Stability against breakup of charges (−2, −2, +3, +3) of masses (3, 2, 1, 1) in a plane

Four point charges move in a continuous plane, with H = Σ pᵢ²/2mᵢ + Σᵢ<ⱼ qᵢqⱼ/rᵢⱼ and ħ = 1. Particles 1 to 4 have charges −2, −2, +3, +3 and masses 3, 2, 1, 1. E is the bottom of the spectrum, at zero total momentum, with identical particles symmetric in space. Labels such as 13 name groups of particles. Is there a bound state, and by how much?

All bounds are rounded outwards (lower ones down, upper ones up), with T and the required −V rounded up. Percentages come from the printed numbers and, except the first trial function's, are rounded down.

By the HVZ theorem the continuum starts at the lowest breakup into two fragments. A trial energy proves binding only against lower bounds on those. A fragment with no attraction counts as 0, and a pair with attraction −g/r and ν = 1/mᵢ + 1/mⱼ has −2g²/ν. Triples are bounded below by a verified local energy (Barta) or by their pairs. Upper bounds come from Gaussians or from their own breakups. Rounded outwards:
13, 14: g = 6, ν = 4/3, energy −54
23, 24: g = 6, ν = 1.5, energy −48
123, 124: [−72.002, −71.472], at least 32% below its pair 13
134: [−54.104, −54.000], not shown to be below its pair 13
234: [−48.122, −48.000], not shown to be below its pair 23

The breakups, up to symmetry, are:
fragments | their charges | energy
13 + 24 | +1, +1 | −102
123 + 4 | −1, +3 | [−72.002, −71.472]
134 + 2 | +4, −2 | [−54.104, −54.000]
234 + 1 | +4, −2 | [−48.122, −48.000]
12 + 34 | −4, +6 | 0
The lowest is 13 + 24.

A first trial function is exp(−Σ aᵢⱼrᵢⱼ²), with a₁₃ = a₁₄ = 12, a₂₃ = a₂₄ = 9.8 and the rest zero. Its kinetic energy is Σaν ≈ (2 × 12 × 4/3 + 2 × 9.8 × 1.5) ≈ 61.4. Each ⟨1/r⟩ is √(2π/Ω), where Ω is the pair's resistance in a network of conductances aᵢⱼ: Ω₁₂ = 0.09269, Ω₁₃ = Ω₁₄ = 0.06460, Ω₂₃ = Ω₂₄ = 0.07396, Ω₃₄ = 0.09174. The potential energy is 4 × 8.233 − 12 × 9.862 − 12 × 9.217 + 9 × 8.276 ≈ −121.5. The total, about −60.1, is 41% short of −102.000.

Sums of such Gaussians, symmetrized and with every aᵢⱼ locally optimized as a random search adds terms, under a growing cap on their widths, give in ball arithmetic the upper bounds U. Margins are relative, and rounded down.
Gaussians | U | margin below −102.000 | seconds
1 | −79.2 | −22.4% | 0.06
3 | −95.8 | −6.08% | 0.2
8 | −100.7 | −1.28% | 0.6
20 | −107.556 | 5.44% | 1.3
60 | −108.108 | 5.98% | 2.9
200 | −108.152 | 6.03% | 13

U first passes −102.000 with 20 Gaussians. The system is bound, by at least 6.15. A separate splitting of H into triples gives E ≥ −132.80, so the binding energy is at most 30.8.

In the last trial state (⟨1/r⟩ is rounded so as to raise the energy, and ⟨r⟩ is uncertified):
pairs | qᵢqⱼ | ⟨1/r⟩ | ⟨r⟩ | ⟨r⟩ of the pair alone
12 | +4 | 8.2234 | 0.192 | –
13, 14 | −6 | 13.280 | 0.162 | 0.111
23, 24 | −6 | 12.260 | 0.169 | 0.125
34 | +9 | 6.3663 | 0.237 | –
Its potential energy is thus V ≤ −216.28, and its kinetic energy is found to be T ≤ 46.143/m₁ + 37.314/m₂ + 37.058/m₃ + 37.058/m₄. For other masses the same state, best dilated, gives E ≤ −V²/(4T). That proves binding if it's below each breakup whose fragments don't have opposite charges, since a 1/r tail binds any that do. For example:
change | T | E ≤ | those breakups ≥ | verdict
m₁ × 0.8 | 112.00 | −104.41 | −98.83 (13 + 24) | bound
m₁ × 1.25 | 105.08 | −111.28 | −104.85 (13 + 24) | bound
m₂ × 0.8 | 112.82 | −103.65 | −98.31 (13 + 24) | bound
m₂ × 1.25 | 104.43 | −111.98 | −105.43 (13 + 24) | bound
m₃ × 0.8 | 117.42 | −99.59 | −95.15 (14 + 23) | bound
m₃ × 1.25 | 100.75 | −116.07 | −111.53 (13 + 24) | bound
m₃ and m₄ × 0.8 | 126.69 | −92.30 | −86.62 (13 + 24) | bound
m₃ and m₄ × 1.25 | 93.331 | −125.29 | −118.92 (13 + 24) | bound
At the original masses it's enough that −V ≥ 210.07 > √(4 × 108.16 × 102.000). The repulsions add up to at most 90.20 and can only raise thresholds, so they could all be 6.8% stronger.